Bazley's projection for a perturbed oscillator in two dimensions

(a) A particle in two dimensions has H = −∇² + V with V = V₀ + P, V₀ = 4r² and P = 4/(r⁴ + r² + 1) (ħ²/2m = 1). E₀ is its lowest energy. Bound E₀ from below using only matrix elements of 1/P.
(b) A particle in two dimensions has H = −∇² + V with V = V₀ + P, V₀ = 4r² and P = 4r⁴/(r² + 1) (ħ²/2m = 1). E₀ is its lowest energy with angular momentum ℓ = 2. The rest is as in (a).

Bounds are rounded outwards (lower ones down, upper ones up). Gaps and percentages come from the rounded numbers as printed.

(a) The ground state has no node, so work among radial states. Here ∇²ψ = ψ″ + ψ′/r, with weight r.

With V₀ alone the levels are eₙ = 2(4n + 2), so E₀ ≥ 4. As P > 0, Cauchy–Schwarz gives P ≥ Σ|φᵢ⟩(M⁻¹)ᵢⱼ⟨φⱼ| over the first few eigenfunctions, with Mᵢⱼ = (φᵢ, φⱼ/P). This leaves all other levels unmoved. Here 1/P = r⁴/4 + r²/4 + 1/4. In units of ‖φ₀‖², integrals are averages over e^(−2r²), with ⟨rⁿ⁺²⟩/⟨rⁿ⟩ = (n + 2)/4.

Start with φ₀ = e^(−r²):
  M₀₀ = ⟨1/4 + r²/4 + r⁴/4⟩ = 1/4 + 1/8 + 1/8 = 1/2
The lowest level moves to 4 + 2 = 6, which is under e₁ = 12 and so bounds E₀.

Add φ₁ = (1 − 2r²)e^(−r²), of energy 12 and squared norm 1:
  M₀₁ = ⟨1/4 − r²/4 − r⁴/4 − r⁶/2⟩ = 1/4 − 1/8 − 1/8 − 3/8 = −3/8
  M₁₁ = ⟨1/4 − 3r²/4 + r⁴/4 + r⁸⟩ = 1/4 − 3/8 + 1/8 + 3/2 = 3/2
On this span the operator is diag(e) + M⁻¹diag(‖φ‖²) = [[84/13, 8/13], [8/13, 500/39]]. Its characteristic equation 39E² − 752E + 3216 = 0 has no root below 6.402, which is under e₂ = 20 and so bounds E₀.

Add φ₂ = (1 − 4r² + 2r⁴)e^(−r²), of energy 20 and squared norm 1:
  M₀₂ = ⟨1/4 − 3r²/4 − r⁴/4 − r⁶/2 + r⁸/2⟩ = 1/4 − 3/8 − 1/8 − 3/8 + 3/4 = 1/8
  M₁₂ = ⟨1/4 − 5r²/4 + 5r⁴/4 + 3r⁸/2 − r¹⁰⟩ = 1/4 − 5/8 + 5/8 + 9/4 − 15/4 = −5/4
  M₂₂ = ⟨1/4 − 7r²/4 + 13r⁴/4 − r⁶ + 2r⁸ − 3r¹⁰ + r¹²⟩ = 1/4 − 7/8 + 13/8 − 3/4 + 3 − 45/4 + 45/4 = 13/4
On this span the operator is diag(e) + M⁻¹diag(‖φ‖²) = [[2172/331, 272/331, 72/331], [272/331, 4384/331, 148/331], [72/331, 148/331, 6776/331]]. Its characteristic equation 331E³ − 13332E² + 162672E − 583744 = 0 has no root below 6.4604, which is under e₃ = 28 and so bounds E₀.

Upper bound. Take ψ = (1 + r² + r⁴)φ with φ = e^(−7r²/4), where the prefactor cancels the denominator of P. Averaging over the normalized φ², ⟨rⁿ⁺²⟩/⟨rⁿ⟩ = (n + 2)/7, so ⟨r²⟩ = 2/7, ⟨r⁴⟩ = 8/49, ⟨r⁶⟩ = 48/343, ⟨r⁸⟩ = 384/2401 and ⟨r¹⁰⟩ = 3840/16807. Then
  norm = ⟨r⁸ + 2r⁶ + 3r⁴ + 2r² + 1⟩ = 384/2401 + 96/343 + 24/49 + 4/7 + 1 = 6005/2401
  kinetic = ⟨49r¹⁰/4 − 7r⁸/2 + 43r⁶/4 − 3r⁴/2 + 9r²/4⟩ = 960/343 − 192/343 + 516/343 − 12/49 + 9/14 = 2841/686
  potential = ⟨4r¹⁰ + 8r⁸ + 12r⁶ + 12r⁴ + 8r² + 4⟩ = 15360/16807 + 3072/2401 + 576/343 + 96/49 + 16/7 + 4 = 203660/16807
and E₀ ≤ (2841/686 + 203660/16807)/(6005/2401) < 6.5009.

So 6.4604 ≤ E₀ ≤ 6.5009, a gap of 1.6% of the shift that P causes (2.47). Numerically (uncertified) E₀ ≈ 6.46939. On the same scale the lower bounds 4.0000, 6.0000, 6.4020 and 6.4604 miss it by 100%, 19%, 2.7% and 0.36%, and the upper by 1.3%.

(b) Writing ψ = r²e^(2iθ)f(r) makes f a radial function in 6 dimensions, with ∇²f = f″ + 5f′/r and weight r⁵.

With V₀ alone the levels are eₙ = 2(4n + 6), so E₀ ≥ 12. Here 1/P = 1/(4r²) + 1/(4r⁴). In units of ‖φ₀‖², integrals are averages over e^(−2r²), with ⟨rⁿ⁺²⟩/⟨rⁿ⟩ = (n + 6)/4.

Start with φ₀ = e^(−r²):
  M₀₀ = ⟨1/(4r⁴) + 1/(4r²)⟩ = 1/2 + 1/4 = 3/4
The lowest level moves to 12 + 4/3 = 40/3, which is under e₁ = 20 and so bounds E₀.

Add φ₁ = (1 − 2r²/3)e^(−r²), of energy 20 and squared norm 1/3:
  M₀₁ = ⟨1/(4r⁴) + 1/(12r²) − 1/6⟩ = 1/2 + 1/12 − 1/6 = 5/12
  M₁₁ = ⟨1/(4r⁴) − 1/(12r²) − 2/9 + r²/9⟩ = 1/2 − 1/12 − 2/9 + 1/6 = 13/36
On this span the operator is diag(e) + M⁻¹diag(‖φ‖²) = [[110/7, −10/7], [−30/7, 158/7]]. Its characteristic equation 7E² − 268E + 2440 = 0 has no root below 14.91, which is under e₂ = 28 and so bounds E₀.

Add φ₂ = (1 − 4r²/3 + r⁴/3)e^(−r²), of energy 28 and squared norm 1/6:
  M₀₂ = ⟨1/(4r⁴) − 1/(12r²) − 1/4 + r²/12⟩ = 1/2 − 1/12 − 1/4 + 1/8 = 7/24
  M₁₂ = ⟨1/(4r⁴) − 1/(4r²) − 7/36 + r²/4 − r⁴/18⟩ = 1/2 − 1/4 − 7/36 + 3/8 − 1/6 = 19/72
  M₂₂ = ⟨1/(4r⁴) − 5/(12r²) − 1/18 + 7r²/18 − 7r⁴/36 + r⁶/36⟩ = 1/2 − 5/12 − 1/18 + 7/12 − 7/12 + 5/24 = 17/72
On this span the operator is diag(e) + M⁻¹diag(‖φ‖²) = [[678/43, −74/43, 8/43], [−222/43, 1178/43, −132/43], [48/43, −264/43, 1372/43]]. Its characteristic equation 43E³ − 3228E² + 76592E − 567936 = 0 has no root below 15.026, which is under e₃ = 36 and so bounds E₀.

Upper bound. Take f = (1 + r²)φ with φ = e^(−7r²/4), where the prefactor cancels the denominator of P. Averaging over the normalized φ², ⟨rⁿ⁺²⟩/⟨rⁿ⟩ = (n + 6)/7, so ⟨r²⟩ = 6/7, ⟨r⁴⟩ = 48/49 and ⟨r⁶⟩ = 480/343. Then
  norm = ⟨r⁴ + 2r² + 1⟩ = 48/49 + 12/7 + 1 = 181/49
  kinetic = ⟨49r⁶/4 + 21r⁴/2 + 9r²/4⟩ = 120/7 + 72/7 + 27/14 = 411/14
  potential = ⟨8r⁶ + 12r⁴ + 4r²⟩ = 3840/343 + 576/49 + 24/7 = 9048/343
and E₀ ≤ (411/14 + 9048/343)/(181/49) = 38235/2534 < 15.089.

So 15.026 ≤ E₀ ≤ 15.089, a gap of 2.1% of the shift that P causes (3.04). Numerically (uncertified) E₀ ≈ 15.0425. On the same scale the lower bounds 12.000, 13.333, 14.910 and 15.026 miss it by 100%, 56%, 4.4% and 0.54%, and the upper by 1.5%.